Rabi-coupled bosons on the triangular superlattice at filling 1

Each site of the infinite triangular superlattice (a triangular lattice with A on one of its three sublattices and B on the others) holds any number of bosons a and b, with n = n_a + n_b. An A site (1/3 of all) has 6 AB bonds, and a B site has 3 AB bonds and 3 BB bonds.
H = −Σ_AB K_ij − 3 Σ_BB K_ij + Σ u_i, with K_ij = a_i†a_j + b_i†b_j + h.c. and u = 15n_a(n_a − 1) + 15n_b(n_b − 1) − 15n_a n_b − 2(a†b + b†a), to which B sites add 30n.
Bound e, the lowest energy per site at mean density ⟨n⟩ = 1.

Bounds are rounded outwards (lower ones down, upper ones up), and the tail's coefficients down. Gaps come from the printed numbers.

Anderson's bound writes H as a sum of overlapping cluster Hamiltonians h, each at least its lowest level. A chemical potential handles the density: replacing u by v = u − 3.66n shifts e by −3.66. Each h conserves N = Σ n, so small N can be diagonalized (levels at or near the minimum are rounded down, to certified floors). For the tail of large N, h is bounded by a sum of one-site floors, since ±K_ij ≤ n_i + n_j, and minimizing over the composition, with a†b + b†a ≤ n, gives u ≥ (15/4)n² − 17n before the shift on B.
An AB bond, from A to B, has h = −K₁₂ + (1/6)v₁ + (1/12)v₂. For N = 0…5 the lowest levels are 0, −1.249, −4.154, −3.903, −4.1531, −3.316, and none is below −2.549 from there to N = 8. For whole n the floor is 0.625n² − 4.4434n ≥ 2n − 16.592 on A and 0.3125n² − (133/600)n ≥ 2n − 583/150 on B, so h ≥ 2N − 20.479, which is at least −2.479 from N = 9 on.
A BB bond has h = −3K₁₂ + ¼(v₁ + v₂). For N = 0…2 the lowest levels are 0, 3.085, 4.835. For whole n the floor is 0.9375n² − 0.665n ≥ 0 on each end, so h ≥ 0 for all N.
So e ≥ 3.66 + 2 × (−4.154) + 0 ≥ −4.648.

Trial states bound e from above. The best Gutzwiller product of one-site states that was found has probabilities P(0), P(1), … ≈ <0.001, 0.003, 0.453, 0.222, 0.316, 0.006, <0.001, … with |⟨a⟩| = 0.72 and |⟨b⟩| = 0.72 on A, and 0.938, 0.060, 0.002, <0.001, … with |⟨a⟩| = 0.18 and |⟨b⟩| = 0.18 on B. From its unrounded amplitudes, on-site energy −1.483 and hopping −1.417 give e ≤ −2.900. Products of clusters of 2 and 1 sites, holding 1/3 of the BB bonds, give −2.900.

In the table, a cluster's bonds first have equal weights within a class, each with its share of its ends. Then each u, n and bond gets its own weight. The chemical potential is optimized for every entry. Sectors up to the listed N are certified one by one, on symmetric states, which hold the lowest level by Perron–Frobenius. Gaps from the reweighted bounds to −2.900 are relative to T = 1.42, the size of the hopping energy in the cluster product.
clusters | sites | N ≤ | states in the largest sector | e ≥ (equal) | e ≥ (reweighted) | gap | seconds
bonds | 2, 2 | 18 | 1330 | −4.647 | −3.703 | 57% | 1
pairs of adjacent bonds of one class | 3, 3, 3 | 14 | 5916 | −4.370 | −3.412 | 36% | 4
triangles | 3 | 14 | 5916 | −3.540 | −3.540 | 45% | 0.6

Once averaged over the lattice's symmetries, a state has the same ⟨n⟩, ⟨u⟩ and ⟨K⟩ throughout each class, and reweighting exploits that. The optimum of the equally weighted pairs of adjacent bonds of one class has these uncertified averages (leaving out a cluster whose bonds' best weights are nearly 0, where any missing share lies):
part | averages | its best share of the class's u or K
α: 1 B site of degree 2 | ⟨n⟩ = 0.33, ⟨u⟩ = 9.04 | 0.99
β: 2 A sites of degree 1 | ⟨n⟩ = 2.54, ⟨u⟩ = −9.90 | 0.99
2 AB bonds α–β | ⟨K⟩ = 1.48 | 1.00
γ: 1 B site of degree 2 | ⟨n⟩ = 0.00, ⟨u⟩ = 0.00 | <0.01
δ: 2 B sites of degree 1 | ⟨n⟩ = 0.00, ⟨u⟩ = 0.00 | 0.01
2 BB bonds γ–δ | ⟨K⟩ = 0.00 | 1.00
After reweighting, ⟨u⟩ = 2.15 to 2.22 on B sites, ⟨u⟩ = −8.76 on A sites, ⟨K⟩ = 0.75 on AB bonds and ⟨K⟩ = 0.16 on BB bonds. Leaving the weights of n, of u or of the bonds unoptimized gives −3.478, −3.523 or −3.473. With all weights free, also making equivalent sites agree on every P(n) up to n = 4 gives −3.411. Thus −3.411 ≤ e ≤ −2.900.

With the hopping scaled by s, using reweighted triangles:
s | e ≥ | Gutzwiller e ≤
1/4 | −2.771 | −2.732
1/2 | −2.898 | −2.732
3/4 | −3.140 | −2.732
5/4 | −4.152 | −3.410
3/2 | −5.015 | −4.173
2 | −7.405 | −6.241
As e is concave in s, the true hopping energy at s = 1 is at least (−5.015 + 2.9)/0.5 = −4.23 and at most (−2.9 + 2.771)/0.75 = −0.172.